⁷⁵Kr in the p3/2–f5/2–p1/2 shell model with a quadrupole force

⁷⁵Kr is modelled as eight protons and eleven neutrons outside an inert ⁵⁶Ni core, in the finite basis of the orbits 1p3/2, 0f5/2 and 1p1/2 at ε = 0, 0.8 and 1.1 MeV. They interact only through the force −0.05 MeV·(r₁r₂/b²)² P₂(cos θ₁₂) between distinct nucleons, for oscillator orbitals of length b. Bound the ground-state energy E, the lowest of 822 levels.

Bounds are rounded outwards (lower ones down, upper ones up). Gaps come from the printed numbers, and each set of other percentages is rounded to sum to 100%, counting any unlisted rest.

Diagonal elements of the interaction V, in MeV:
p3/2–p3/2, J = 0…3: −0.203, −0.041, 0.121, −0.041
p3/2–f5/2, J = 1…4: −0.174, 0.050, 0.101, −0.075 (T = 0) and −0.150, −0.004, 0.154, −0.041 (T = 1)
p3/2–p1/2, J = 1, 2: −0.203, −0.041 (T = 0) and 0.203, 0.041 (T = 1)
f5/2–f5/2, J = 0…5: −0.231, −0.152, −0.023, 0.096, 0.116, −0.083
f5/2–p1/2, J = 2, 3: 0.028, −0.140 (T = 0) and −0.028, 0.140 (T = 1)
p1/2–p1/2, J = 0, 1: 0, 0
Between J = 0 pairs in p3/2, f5/2, p1/2, V ≈ [−0.203, −0.049, −0.286; −0.049, −0.231, −0.242; −0.286, −0.242, 0].

Average over all determinants of protons (p3/2)⁴ (f5/2)⁴, neutrons (p3/2)⁴ (f5/2)⁶ (p1/2)¹. Pair counts times means of the unrounded V, isospin 0 then 1, are 10·(−0.041) + 18·0.068 for p3/2–p3/2, 20·(−0.010) + 60·0.010 for p3/2–f5/2, 2·(−0.101) + 6·0.101 for p3/2–p1/2, 14·(−0.033) + 31·0.046 for f5/2–f5/2 and 2·(−0.070) + 8·0.070 for f5/2–p1/2. With Σε = 9.1, this centroid gives E ≤ 12.11.

H is the sum over 171 pairs of V + (ε₁ + ε₂)/18, whose lowest eigenvalues, with their (J, T), are at least −0.467 (0, 1), −0.452 (1, 0), −0.373 (1, 0), −0.315 (2, 0) and −0.298 (2, 1). So E ≥ 171·(−0.467) ≥ −79.86. By Sasaki's bound one pair state holds at most (19 − 1)/2 = 9 pairs, so filling the multiplets gives E ≥ 27·(−0.467) + 27·(−0.452) + 27·(−0.373) + 45·(−0.315) + 45·(−0.298) ≥ −62.47.

Minimizing ⟨H⟩ over two-body density matrices that obey necessary conditions gives a lower bound. Coupled to good angular momentum, the matrix has 63 entries, with ⟨T²⟩ ≥ 15/4. D, Q and G require ⟨O†O⟩ ≥ 0 for O = aa, a†a† and a†a, and T1 and T2 require ⟨O†O + OO†⟩ ≥ 0 for a†a†a† and a†a†a, in blocks labelled by the rank and isospin of O. Where a row's optimum clearly violates a block not yet imposed, one is named. The last row gives up isospin averaging, to fix exactly Z = 8 valence protons.
conditions | blocks, largest size | E ≥ | gap | violated eigenvalue | time
D | 10, 5 | −79.747 | 13508% | G(1, 0): −23 | 30 ms
DQ | 20, 5 | 7.690 | 555% | G(1, 0): −1.0 | 60 ms
DG | 22, 8 | 8.487 | 437% | Q(2, 0): −0.20 | 0.1 s
DQG | 32, 8 | 10.705 | 108% | T2(3/2, 1/2): −0.066 | 90 ms
+T1 | 45, 22 | 10.706 | 108% | T2(3/2, 1/2): −0.063 | 0.2 s
+T2 | 60, 66 | 10.851 | 87% | – | 1 s
+sharp Z | 64, 130 | 11.376 | 8.7% | – | 29 s
From above, Hartree–Fock (0.2 s) gives 11.844 and diagonalization (822 states, 0.2 s) gives 11.435. So 11.376 ≤ E ≤ 11.435 MeV, with the lower bound from the +sharp Z row, whose own certificate isn't printed. Gaps to that upper bound are shares of 0.675 MeV, the trial state's gain below the centroid.

In the trial state, the DQG certificate's squares make up its gap of 0.730 MeV (Q 53%, G 47%). Of its 12 G blocks, these matter most. Listed, from unrounded values, are the lowest eigenvalue at the DQ optimum, the MeV lost if the block is dropped, its squares' value in the trial state, and the main transitions in its leading square.
block | eigenvalue | loss | value | transitions
(1, 0) | −1.00 | 0.76 | 0.22 | 55% p3/2→p3/2, 34% f5/2→p3/2, 6% p1/2→p1/2
(3, 0) | −0.47 | 0.32 | 0.07 | 78% p1/2→f5/2, 11% f5/2→f5/2, 4% f5/2→p3/2
(2, 0) | −0.75 | 0.23 | 0.05 | 76% p1/2→f5/2, 10% f5/2→p3/2, 8% f5/2→p1/2

The orbits' occupations (uncertified), and the number of pairs in the fullest J = 0 isotriplet, with I the total spin:
optimum | p3/2 | f5/2 | p1/2 | pairs | ⟨I²⟩
DQ | 7.46 | 10.42 | 1.13 | 8.30 | −49.2
DQG | 7.64 | 9.86 | 1.49 | 3.03 | 0.2
+T1 | 7.63 | 9.86 | 1.51 | 3.03 | 0.2
+T2 | 7.65 | 9.90 | 1.45 | 2.93 | 0.2
Hartree–Fock | 7.96 | 9.87 | 1.17 | 2.97 | 6.8
diagonalization | 7.84 | 9.79 | 1.37 | 2.98 | 0.8
The +T2 optimum is still no state, as an odd number of nucleons has ⟨I²⟩ ≥ 3/4.

The lowest level of each of these spins, with the same H, has these two lower bounds and upper bound:
I | DQG | +T2, proton number fixed exactly | E ≤
1/2 | 10.70 | 11.37 | 11.44
3/2 | 10.74 | 11.40 | 11.63
5/2 | 10.82 | 11.48 | 11.63
7/2 | 10.94 | 11.60 | 11.89
9/2 | 11.20 | 11.80 | 11.87
11/2 | 11.58 | 12.13 | 12.67
13/2 | 12.06 | 12.56 | 12.60
These figures can't order I = 3/2 against I = 1/2. Above the I = 1/2 level, I = 5/2 lies at 0.04 to 0.26, I = 9/2 lies at 0.36 to 0.50 and I = 7/2 lies at 0.16 to 0.52 MeV, and I = 11/2 and 13/2 lie above it too.